Six quantum particles joined as a network of 9 bonds: bounds from springs

Six distinguishable particles of mass 1, except that number 6 has mass 2, move in the two-dimensional continuum at zero total momentum. They are bonded along 12, 14, 16, 23, 25, 34, 36, 45, 56, and H = Σpᵢ²/2mᵢ + Σ_bonds v(r), with ħ = 1. Bound the ground-state energy E for v = ln r and v = r.

Bounds are rounded outwards (lower ones down, upper ones up), and the constants in their formulas in the safe direction. Percentages come from the printed numbers.

If the kinetic energy is at least Σap², with each p conjugate to its bond, then E is at least the sum of the lowest levels e(a) of ap² + v. The naive split divides each particle's 1/2m equally among its bonds. Any springs kr²/2 on the bonds give a split that wastes nothing: if their ground state has ⟨r²⟩ = D on a bond, then a = kD²/2 and p = Σₗ⟨rₗ·r⟩pₗ/⟨r²⟩ (optimized Hall–Post). In the tables D, a and e are rounded down in turn, and sums count each bond of a row. For k = 1 the normal modes' z = ω² solve (z − 3)³(2z² − 15z + 21) = 0, and are 1.86, 3, 3, 3, 5.64, so Σω = ΣD ≈ 8.935.
bonds | naive a | D | a
12, 14, 23, 25, 34, 45 | 1/6 + 1/6 = 1/3 | 1.040883 | 0.541718
16, 36, 56 | 1/6 + 1/12 = 1/4 | 0.896645 | 0.401986

For v = ln r, scaling gives e(a) ≥ 0.526508 + (ln a)/2. The best springs obey k ∝ 1/D, solved by iteration (0.04 s) and rounded.
bond | naive e | e at k = 1 | tuned k | D | a | e
12 (×6) | −0.0228 | 0.22000 | 0.81 | 1.13996 | 0.52630 | 0.20556
16 (×3) | −0.1667 | 0.07083 | 1 | 0.92493 | 0.42774 | 0.10188
Summing over bonds gives E ≥ −0.6369 (naive), 1.53249 (k = 1) and 1.53900 (tuned k). Parabolas α + 1.17 kr²/2 that touch v lie above it, so envelope theory gives Σα + Σω ≤ −4.5743 + 8.3151 × √1.17, and E ≤ 4.4199. A Gaussian with variances sD has ⟨H⟩ ≤ 2.0788/s + 4.5 ln s + 0.79764, so E ≤ 1.8224 at s = 0.462. Write it as exp(−ρ²/4s). Any function of this hyperradius ρ sees at most −0.83152∇² + 9 ln ρ − 9.0990 in 10 dimensions, the operator that reproduces those terms, so E ≤ 1.7498. A sum of 50 Gaussians reaches 1.6612 (12 s).
Thus 1.53900 ≤ E ≤ 1.6612. Relative to ⟨T⟩ = 4.5, the three splits fall short by 51%, 2.9% and 2.7%, and the envelope misses by 61%. Tuning the springs closes 5% of the gap left at k = 1.

For v = r, scaling gives e(a) ≥ 1.73721 a^(1/3). The best springs obey k ∝ 1/√D, solved by iteration (0.04 s) and rounded.
bond | naive e | e at k = 1 | tuned k | D | a | e
12 (×6) | 1.204 | 1.41615 | 0.92 | 1.079221 | 0.535770 | 1.41095
16 (×3) | 1.094 | 1.28210 | 1 | 0.907867 | 0.412111 | 1.29277
Summing over bonds gives E ≥ 10.506 (naive), 12.34320 (k = 1) and 12.34401 (tuned k). Parabolas α + 1.06 kr²/2 that touch v lie above it, so envelope theory gives Σα + Σω ≤ 4.492 + 8.681 × √1.06, and E ≤ 13.430. A Gaussian with variances sD has ⟨H⟩ ≤ 2.1703/s + 11.395 √s, so E ≤ 12.391 at s = 0.525. Functions of its hyperradius see at most −0.86812∇² + 3.6945 ρ in 10 dimensions, so E ≤ 12.378. A sum of 50 Gaussians reaches 12.363 (14 s).
Thus 12.34401 ≤ E ≤ 12.363. Relative to the best upper bound, the three splits fall short by 15%, 0.16% and 0.15%, and the envelope misses by 8.6%. Tuning the springs closes 4% of the gap left at k = 1.